Closed-walk bounds for the Γ-matrix Kitaev model on the line graph of the ruby lattice, K = (1, 1, 1, 1)

Eight-level systems, each with seven anticommuting Hermitian matrices Γ that square to 1, sit on the infinite line graph of the ruby lattice (a site on each of its bonds, with two sites joined if those bonds meet). Its 2D cell has twelve sites (A1 to A6, B1 to B6), and B5(−1,0) is B5 shifted by (−1,0) cells. Each cell's 36 bonds form four symmetry classes:
class 1, K₁ = 1: A1–B1, A1–B2, A2–B5(−1,0), A2–B6, A3–B1, A3–B2, A4–B3, A4–B4(0,1), A5–B3(0,−1), A5–B4, A6–B5, A6–B6(1,0) (making squares)
class 2, K₂ = 1: A1–B3, A1–B6, A2–B1, A2–B3(−1,0), A3–B4, A3–B5, A4–B2, A4–B6(0,1), A5–B1, A5–B5(0,−1), A6–B2, A6–B4(1,0) (making dodecagons)
class 3, K₃ = 1: A1–A2, A1–A4, A2–A5(−1,1), A3–A5, A3–A6, A4–A6(−1,1) (making hexagons)
class 4, K₄ = 1: B1–B4, B1–B6, B2–B3, B2–B5, B3–B5, B4–B6 (making triangles)
A site uses a different Γ for each of its bonds in H = Σ K ΓᵢΓⱼ. Bound the ground-state energy per site, e, without assuming a flux sector.

Bounds are rounded outwards (lower ones down, upper ones up), and any percentage after “over” down. Gaps come from the printed bounds.

Kitaev's mapping turns H into free Majorana fermions with conserved bond signs uᵢⱼ = −uⱼᵢ = ±1. For the best signs, e = −⟨|ε|⟩/2, averaged over the eigenvalues ε of Mᵢⱼ = iKuᵢⱼ. Row sums show |ε| ≤ 6. The moments μₙ = ⟨εⁿ⟩ count closed walks, and odd loops cancel against their reverses. Let w₁, w₂, w₃, w₄, w₅ be the mean product of iu around these loops, from −1 (π flux) to 1:
w₁: A1–B1–B4–B6, twelve squares a cell
w₂: A1–A2–B6–B1, six squares a cell
w₃: A1–A4–B2–B3, six squares a cell
w₄: A1–B1–A2–B6, six squares a cell
w₅: A1–B1–A3–B2, three squares a cell
With ΣK² = 6 at A1 and 6 at B1,
  μ₂ = 6
  μ₄ = 66 + 8w₁ + 4w₂ + 4w₃ + 4w₄ + 2w₅
  μ₆ = 863 + 228w₁ + 108w₂ + 108w₃ + 108w₄ + 60w₅ + 224v
where −1 ≤ v ≤ 1 averages the 224 further loops a cell that 6 steps can trace.

Cauchy–Schwarz gives e ≥ −√μ₂/2 ≥ −1.2248. An even polynomial that touches t = |ε| from above at 5/2 and 9/2 uses more:
  488025 + 142684t² − 4112t⁴ + 64t⁶ − 493920t = (2t − 5)²(2t − 9)²(241 + 56t + 4t²) ≥ 0.
Averaging gives 493920⟨|ε|⟩ ≤ 1127969 − 18304w₁ − 9536w₂ − 9536w₃ − 9536w₄ − 4384w₅ + 14336v, which is at most 1193601, at w₁ = −1, w₂ = −1, w₃ = −1, w₄ = −1, w₅ = −1 and v = 1. So e ≥ −397867/329280 > −1.2083.

For a trial sector, take u = 1 along each bond as listed, but −1 on A3–B1, A4–B3, A6–B6(1,0), A1–B6, A5–B5(0,−1), A6–B2, B1–B6 and B2–B5, repeated in every cell. Then w₁ = 0, w₂ = −1, w₃ = −1, w₄ = −1 and w₅ = −1, and this sector has μ₄ = 52 and μ₆ = 507. Hölder's inequality gives e ≤ −√(μ₂³/μ₄)/2 ≤ −1.0190, and polynomials under |ε| of degree 8 and 60 give −1.0955 and −1.1307. An uncertified band sum is −1.1308.

Any even polynomial above |ε| on [0, 6] bounds e from below once every loop is given its worst flux. A linear program picks one of each degree, and Sturm's theorem checks it. The last two columns describe the uncertified optimum, and like the gap they use the loop relations.
degree | loop types | e ≥ | with loop relations | relative gap to −1.1307 | touches at t | w₁, w₂, w₃, w₄
2 | 0 | −1.2248 | −1.2248 | 8.3% | 2.4 | –
4 | 5 | −1.2132 | −1.2011 | 6.2% | 2.3, 6.0 | 0, −1, −1, −1
6 | 29 | −1.2076 | −1.1549 | 2.1% | 1.8, 3.5 | −0.33, −1, −0.33, −0.33
8 | 215 | −1.2076 | −1.1537 | 2.0% | 1.7, 3.5, 6.0 | −0.33, −1, −0.33, −0.33
Two loops of type 1 merge into one of type 4, whose sign is their product. That relation requires −2w₁ − w₄ ≤ 1. Without the relations, the optimum at degree 4 has w₁ = −1 and w₄ = −1, which makes the left side 3.

The best lower bound is the table's entry for degree 8 with loop relations, from a separate polynomial that isn't printed. So −1.1537 ≤ e ≤ −1.1307. At degree 8 with the loop relations, w₁ ≥ 0.4 would force e ≥ −1.1305, so over 30% of those squares have π flux; and w₂ ≥ 0.57 would force e ≥ −1.1302, so over 21% of those squares have π flux. The 0.023 between the bounds is too wide for this energy argument to fix the sign of w₁, w₂ or w₃. Only w₁, w₂ and w₃ were tested in this way.